Two-electron density-matrix bounds for TiP, (7e, 9o)

The bond length is set to 2.08 Å. H is the Coulomb Hamiltonian of 7 electrons in the 9 natural orbitals of a ²A₁ CASSCF/cc-pVDZ solution, with 15 inner orbitals (9 a₁, 3 b₁, 3 b₂) kept full. This finite model is defined by its integrals in double precision, and its lower bounds say nothing about the continuum.

Orbitals (C2v labels; main atomic weights; outer means beyond the valence shells):
1 (a₁): σ; P 3p 64%, Ti 3d 29%
2 (b₁), 3 (b₂): π; P 3p 60%, Ti 3d 38%
4 (a₁): σ on Ti; Ti 4s 75%, Ti 3d 20%
5 (b₁), 6 (b₂): π*; Ti 3d 59%, P 3p 39%
7 (a₁): σ*; Ti 3d 46%, P 3p 35%
8 (a₁), 9 (a₂): outer P dδ

The determinant Φ with occupations |222100000⟩ and unpaired spins up lies at −1188.9952 hartree. E is H's lowest doublet eigenvalue, in millihartree (mEh) from there, and −E will be called the correlation energy. How closely does each positivity condition bound E, and what does it forbid?

Energy bounds are rounded outwards (lower ones down, upper ones up). The gaps and percentages that follow come from the printed numbers, and are rounded down where marked ≥.

⟨H⟩ is linear in the one- and two-electron density matrices (the moments), so its minimum under conditions that every state obeys is a lower bound, here certified in interval arithmetic. The minimizing moments are called the optimum. With annihilators a, occupations n = a†a and their total N, ⟨B†B⟩ ≥ 0 for any linear combination B of monomials aa (D), a†a† (Q) or a†a (G). For aaa (T1) or a†aa (T2), the three-electron terms cancel in ⟨B†B + BB†⟩ ≥ 0. With S_z = S = 1/2, the sum rules are ⟨X(N↑ − 4)⟩ = ⟨X(N↓ − 3)⟩ = ⟨XS₊⟩ = 0 for X = 1 or a†a. They fix 6 ↑↑, 12 ↑↓ and 3 ↓↓ electron pairs, and 10, 30 and 15 hole pairs. The 1,279 distinct moments fill blocks of these sizes.
operators | A₁ | A₂ | B₁ | B₂
D, Q, ΔS_z = 0 | 25 | 16 | 20 | 20
D, Q, ΔS_z = ±1 | 8 | 8 | 10 | 10
G, ΔS_z = 0 | 50 | 32 | 40 | 40
G, ΔS_z = ±1 | 25 | 16 | 20 | 20
T1, ΔS_z = ±1/2 | 80 | 80 | 82 | 82
T1, ΔS_z = ±3/2 | 16 | 24 | 22 | 22
T2, ΔS_z = ±1/2 | 276 | 249 | 264 | 264
T2, ΔS_z = ±3/2 | 80 | 80 | 82 | 82

H couples Φ by V = 211 mEh to a function with occupations |211111000⟩ that lies Δ = 659 above it, so those two alone reach about Δ/2 − √(V² + Δ²/4) = −62. Full CI (1,536 ²A₁ functions) gives a state Ψ with the leading weights |222100000⟩ 0.807, |211111000⟩ 0.027, |220102000⟩ 0.024, |202120000⟩ 0.024, |112110100⟩ 0.023, |121101100⟩ 0.023 and occupations 1.884, 1.853, 1.853, 0.996, 0.140, 0.140, 0.120, 0.007, 0.007. Ψ proves E ≤ −185.88 and is numerically exact, so a lower bound's gap to that is its own slack. Among cheaper upper bounds, CISD (109 functions) gives −152, CISDT (457 functions) gives −164 and CISDTQ (1,014 functions) gives −178.7, with excitations counted by orbital occupations.

In the ladder, Pauli caps each spin orbital at one electron. An eigenvalue is the least value of a condition's mean square over B with coefficients of norm 1, and the last column has those below −10⁻⁵ of the next two conditions, at each optimum.
conditions | E ≥ | gap | gap over −E | seconds | eigenvalues
D | −1844 | 1658.12 | 892% | 0.7 | Q −1.1, G −4.3
D+Pauli | −1843 | 1657.12 | 891% | 0.7 | Q −0.91, G −3.8
DQ | −1319 | 1133.12 | 610% | 0.8 | G −2.4, T1 −0.49
DG | −203.63 | 17.75 | 9.5% | 1.0 | Q −0.060, T1 −0.060
DQG | −201.62 | 15.74 | 8.5% | 1.2 | T1 −0.014, T2 −0.020
DQG+T1 | −199.27 | 13.39 | 7.2% | 2.3 | T2 −0.015
DQG+T2 | −189.01 | 3.13 | 1.7% | 15 | –
DQG+T1+T2 | −189.01 | 3.13 | 1.7% | 17 | –

The D+Pauli optimum violates Q, for example on orbitals 3 [π] and 6 [π*]. For B = a†₃↑a†₆↓, B†B = (1−n₃↑)(1−n₆↓) = 1 − n₃↑ − n₆↓ + n₃↑n₆↓ has the mean 0.036 in Ψ, but −0.482 in that optimum. In all, Q closes 32% of the D+Pauli gap. Imposing this inequality alone gains next to nothing. All of Q on these 2 orbitals gives E ≥ −1824, or 3.6% of the gain from Q.

The DQ optimum violates G, for example on orbitals 2, 3 [π] and 5, 6 [π*]. Take B₁ = a†₃↓a₆↓ and B₂ = a†₂↑a₅↑.
rounded mean of | Ψ | DQ
B₁†B₁ = (1−n₃↓)n₆↓ = n₆↓ − n₃↓n₆↓ | 0.064 | 0.008
B₂†B₂ = (1−n₂↑)n₅↑ = n₅↑ − n₂↑n₅↑ | 0.067 | −0.088
B₁†B₂ = a†₆↓a₃↓a†₂↑a₅↑ = −a†₂↑a†₆↓a₅↑a₃↓ | −0.032 | 0.798
The last column's −0.088 for B₂ is already impossible, and the cross term makes it worse. For B = B₁ − B₂, ⟨B†B⟩ = 0.008 − 0.088 − 2×0.798 = −1.676, against 0.195 in Ψ. In all, G closes 99% of the DQ gap. Imposing this 2×2 block alone gains next to nothing. All of G on these 4 orbitals gives E ≥ −1172, or 13% of the gain from G.

The DG optimum violates Q, for example on orbitals 1 [σ], 2 [π] and 5 [π*]. Take B₁ = a†₅↑a†₅↓, B₂ = a†₂↑a†₂↓ and B₃ = a†₁↑a†₁↓.
rounded mean of | Ψ | DG
B₁†B₁ = (1−n₅↑)(1−n₅↓) = 1 − n₅↑ − n₅↓ + n₅↑n₅↓ | 0.896 | 0.887
B₂†B₂ = (1−n₂↑)(1−n₂↓) = 1 − n₂↑ − n₂↓ + n₂↑n₂↓ | 0.038 | 0.041
B₃†B₃ = (1−n₁↑)(1−n₁↓) = 1 − n₁↑ − n₁↓ + n₁↑n₁↓ | 0.022 | 0.025
B₁†B₂ = a₅↓a₅↑a†₂↑a†₂↓ = a†₂↑a†₂↓a₅↓a₅↑ | −0.160 | −0.194
B₁†B₃ = a₅↓a₅↑a†₁↑a†₁↓ = a†₁↑a†₁↓a₅↓a₅↑ | −0.019 | −0.054
B₂†B₃ = a₂↓a₂↑a†₁↑a†₁↓ = a†₁↑a†₁↓a₂↓a₂↑ | 0.006 | −0.007
For B = B₁ + 3B₂ + 2B₃, the last column gives ⟨B†B⟩ = 0.887 + 9×0.041 + 4×0.025 − 6×0.194 − 4×0.054 − 12×0.007 = −0.108, against 0.362 in Ψ. In all, Q closes 11% of the DG gap. Imposing this 3×3 block alone gives E ≥ −203.55, or 4.0% of the gain from Q. All of Q on these 3 orbitals gives E ≥ −203.48, or 7.5% of that gain.

The DQG optimum violates T1, for example on orbitals 1 [σ], 4 [σ on Ti] and 7 [σ*]. For B = a₇↑a₄↑a₁↑ (braces are anticommutators), {B†, B} = n₁↑n₄↑n₇↑ + (1−n₁↑)(1−n₄↑)(1−n₇↑) = 1 − n₁↑ − n₄↑ − n₇↑ + n₁↑n₄↑ + n₁↑n₇↑ + n₄↑n₇↑ has the mean 0.003 in Ψ, but −0.006 in that optimum. In all, T1 closes 15% of the DQG gap. Imposing this inequality alone gives E ≥ −201.54, or 3.4% of the gain from T1. All of T1 on these 3 orbitals gives E ≥ −201.44, or 7.7% of that gain.

The DQG optimum violates T2, for example on orbitals 1 [σ], 4 [σ on Ti] and 7 [σ*]. Take B₁ = a†₄↓a₇↑a₄↑ and B₂ = a†₄↓a₇↑a₁↑.
rounded mean of | Ψ | DQG
{B₁†, B₁} = n₄↑(1−n₄↓)n₇↑ + (1−n₄↑)n₄↓(1−n₇↑) = n₄↓ − n₄↑n₄↓ + n₄↑n₇↑ − n₄↓n₇↑ | 0.059 | 0.060
{B₂†, B₂} = n₁↑(1−n₄↓)n₇↑ + (1−n₁↑)n₄↓(1−n₇↑) | 0.009 | 0.001
{B₁†, B₂} = [(1−n₄↓)n₇↑ − n₄↓(1−n₇↑)]a†₄↑a₁↑ = −(n₄↓ − n₇↑)a†₄↑a₁↑ | 0.017 | 0.018
In the last column the cross term's size exceeds the Cauchy–Schwarz limit √(0.060×0.001) = 0.008. For B = B₁ − 3B₂, ⟨B†B + BB†⟩ = 0.060 + 9×0.001 − 6×0.018 = −0.039, against 0.038 in Ψ. In all, T2 closes 80% of the DQG gap. Imposing this 2×2 block alone gives E ≥ −201.59, or 0.2% of the gain from T2. All of T2 on these 3 orbitals gives E ≥ −201.39, or 1.8% of that gain.

The DQG+T1 optimum violates T2, for example on orbitals 1 [σ], 4 [σ on Ti], 5, 6 [π*] and 7 [σ*]. Take B₁ = a†₄↓a₄↑a₁↑, B₂ = a†₅↓a₇↑a₅↑, B₃ = a†₆↓a₇↑a₆↑ and B₄ = a†₁↓a₇↑a₁↑, with {B₁†, B₂} = {B₁†, B₃} = 0.
rounded mean of | Ψ | DQG+T1
{B₁†, B₁} = n₁↑n₄↑(1−n₄↓) + (1−n₁↑)(1−n₄↑)n₄↓ = n₄↓ + n₁↑n₄↑ − n₁↑n₄↓ − n₄↑n₄↓ | 0.9245 | 0.9063
{B₂†, B₂} = n₅↑(1−n₅↓)n₇↑ + (1−n₅↑)n₅↓(1−n₇↑) | 0.0273 | 0.0276
{B₃†, B₃} = n₆↑(1−n₆↓)n₇↑ + (1−n₆↑)n₆↓(1−n₇↑) | 0.0273 | 0.0276
{B₄†, B₄} = n₁↑(1−n₁↓)n₇↑ + (1−n₁↑)n₁↓(1−n₇↑) | 0.0118 | 0.0129
{B₁†, B₄} = −[n₁↑ + (1−n₁↑)]a†₁↓a†₄↑a₇↑a₄↓ = −a†₁↓a†₄↑a₇↑a₄↓ | −0.0762 | −0.0917
{B₂†, B₃} = [n₇↑ + (1−n₇↑)]a†₅↑a†₆↓a₆↑a₅↓ = a†₅↑a†₆↓a₆↑a₅↓ | −0.0087 | −0.0145
{B₂†, B₄} = [n₇↑ + (1−n₇↑)]a†₁↓a†₅↑a₅↓a₁↑ = a†₁↓a†₅↑a₅↓a₁↑ | 0.0030 | 0.0073
{B₃†, B₄} = [n₇↑ + (1−n₇↑)]a†₁↓a†₆↑a₆↓a₁↑ = a†₁↓a†₆↑a₆↓a₁↑ | 0.0030 | 0.0073
For B = B₁ − 3B₂ − 3B₃ + 7B₄, the last column gives ⟨B†B + BB†⟩ = 0.9063 + 9×0.0276 + 9×0.0276 + 49×0.0129 − 14×0.0917 − 18×0.0145 − 42×0.0073 − 42×0.0073 = −0.1228, against 0.5187 in Ψ. In all, T2 closes 77% of the DQG+T1 gap. Imposing this 4×4 block alone gives E ≥ −199.22, or 0.5% of the gain from T2. All of T2 on these 5 orbitals gives E ≥ −199.04, or 2.2% of that gain.

The optima's moments, here and above, are uncertified. In this selection, n with no arrow counts both spins, and S is an orbital's spin.
rounded mean of | Ψ | DQG+T1+T2 | DQG+T1 | DQG | DQ
n₁ | 1.884 | 1.876 | 1.861 | 1.863 | 1.040
n₂, n₃ | 1.853 | 1.846 | 1.832 | 1.825 | 1.066
n₄ | 0.996 | 0.996 | 0.997 | 0.997 | 0.591
n₅, n₆ | 0.140 | 0.146 | 0.162 | 0.168 | 0.934
n₇ | 0.120 | 0.127 | 0.135 | 0.134 | 0.871
n₈, n₉ | 0.007 | 0.007 | 0.009 | 0.010 | 0.249
a†₅↑a†₅↓a₂↓a₂↑ | −0.160 | −0.163 | −0.183 | −0.187 | −0.079
a†₇↑a†₇↓a₁↓a₁↑ | −0.122 | −0.126 | −0.145 | −0.145 | −0.142
a†₈↑a†₈↓a₂↓a₂↑ | −0.025 | −0.025 | −0.034 | −0.036 | −0.006
S₂·S₅ | −0.040 | −0.039 | −0.042 | −0.038 | 0.349
S₁·S₇ | −0.036 | −0.036 | −0.037 | −0.038 | 0.120

So −189.01 ≤ E ≤ −185.88. CISD provably holds at least 152/201.62 ≥ 75.3% of the correlation energy by DQG, and 152/189.01 ≥ 80.4% by DQG+T1+T2.